Exactly solvable pieces for the spin-1 Heisenberg model on the pendant-spin hyperhoneycomb lattice, J = (1, 1, 1)

Spins 1 sit on the infinite hyperhoneycomb lattice with one extra site hanging from every site. Its 3D cell has eight sites (A1 to A4, B1 to B4), and A2(0,1,0) is A2 shifted by (0,1,0) cells. Each cell's ten bonds form three symmetry classes:
class 1, J₁ = 1: A1–A3, A2–A4 (making dimers)
class 2, J₂ = 1: A1–A2, A1–A2(0,1,0), A3–A4(0,0,1), A3–A4(−1,0,1) (making chains)
class 3, J₃ = 1: A1–B1, A2–B3, A3–B4, A4–B2 (to the pendant sites, making dimers)
H = Σ J Sᵢ·Sⱼ counts each bond once, with ħ = 1. Bound the ground-state energy per site, e.

Decimal bounds are rounded outwards (lower ones down, upper ones up). Gaps and percentages come from the printed numbers.

Let cₖ be the mean of ⟨S·S⟩ over class k. The classes have 1/4, 1/2 and 1/2 bonds per site, so e = (1/4)c₁ + (1/2)c₂ + (1/2)c₃. An operator inequality on a small piece, averaged over its symmetry copies, constrains c₁, c₂ and c₃ in any state. Minimizing e under such constraints gives a lower bound. A piece's sites are numbered as listed, and a sum of spins shares its letter with its quantum number.

Single bonds allow −2 ≤ c₁, c₂, c₃ ≤ 1, so e ≥ −5/2, with the optimum c = (−2, −2, −2).

Stars.
(a) On the two-arm star {A1, A3, B1}, K = S₂+S₃ and T = S₁+K give S₁·K = (1/2)T(T+1) − (1/2)K(K+1) − 1, with minimum −3 at (K, T) = (2, 1) (next −2 at (1, 0), then −1 at (1, 1) and (2, 2)). Its bonds 1–2 (class 1) and 1–3 (class 3) give c₁ + c₃ ≥ −3, which the last optimum's −4 violates.
(b) On the three-arm star {A1, A2, B1, A2(0,1,0)}, K = S₂+S₃+S₄ and T = S₁+K give S₁·K = (1/2)T(T+1) − (1/2)K(K+1) − 1, with minimum −4 at (K, T) = (3, 2) (next −3 at (2, 1), then −2 at (1, 0)). Its bonds 1–2, 1–4 (class 2) and 1–3 (class 3) give 2c₂ + c₃ ≥ −4, which the last optimum's −6 violates.
By (a) and (b), e = (1/4)(c₁ + c₃) + (1/4)(2c₂ + c₃) ≥ −3/4 − 1 = −7/4, now at c = (−1, −1, −2).

Trial states give upper bounds.
Put A2, A3, B1 and B2 down and A1, A4, B3 and B4 up in every cell. Then 2 of 2, 4 of 4 and 4 of 4 bonds are antiparallel, so c = (−1, −1, −1) and e ≤ −5/4 = −1.25.
On each antiparallel bond, with i up and j down, now apply exp(−2iθ SˣᵢSʸⱼ), and write s = sin θ, u = cos θ. These gates commute, and a partner of spin S shortens a site's mean spin by u^(2S). Summing 2S over a site's partners gives m = 8 (A1, A2, A3, A4) and 2 (B1, B2, B3, B4). With g = uᵐ⁻¹, a gated bond's ⟨S·S⟩ is multiplied by gᵢgⱼ + s(gᵢ + gⱼ):
  c₁ = −u¹⁴ − 2su⁷
  c₂ = −u¹⁴ − 2su⁷
  c₃ = −u⁸ − su − su⁷
At s = 0.16, c ≈ (−1.1262, −1.1262, −1.2055) and e ≤ −1.4474.

Each row keeps the pieces above it, except in the last column. Gaps run from the exact fractions above to the −1.4474 of the gated state, relative to its magnitude.
pieces added | inequalities kept for these pieces (the strongest for each left side) | e ≥ | gap | e ≥ from these and single bonds
single bonds | 6 | −2.5000 | 73% | −2.5000
stars | 8 | −1.7500 | 21% | −1.7500
Of the inequalities kept in all rows together, six aren't printed above, as no bound in the table needs them.

So −1.7500 ≤ e ≤ −1.4474. The gated state leaves slack 0.6683 in (a) and 0.5421 in (b). Multiplied by 1/4 and 1/4, that is 55% and 45% of the gap of 0.3026. With e ≤ −1.4474, the inequalities above force c₁ ≤ 0.211; c₂ ≤ −0.394; c₃ ≤ 0.106.

Varying J₃ alone also uses:
  c₁ + 2c₂ ≥ −4, from equal weights on the three-arm star {A1, A2, A3, A2(0,1,0)}
  c₁ + 2c₂ + c₃ ≥ −5, from equal weights on the four-arm star {A1, A2, A3, B1, A2(0,1,0)}
The bound is then a broken line:
J₃ | optimal c | e ≥
0 to 1/2 | (−2, −1, −1) | −1 − (1/2)J₃
1/2 to 2 | (−1, −1, −2) | −3/4 − J₃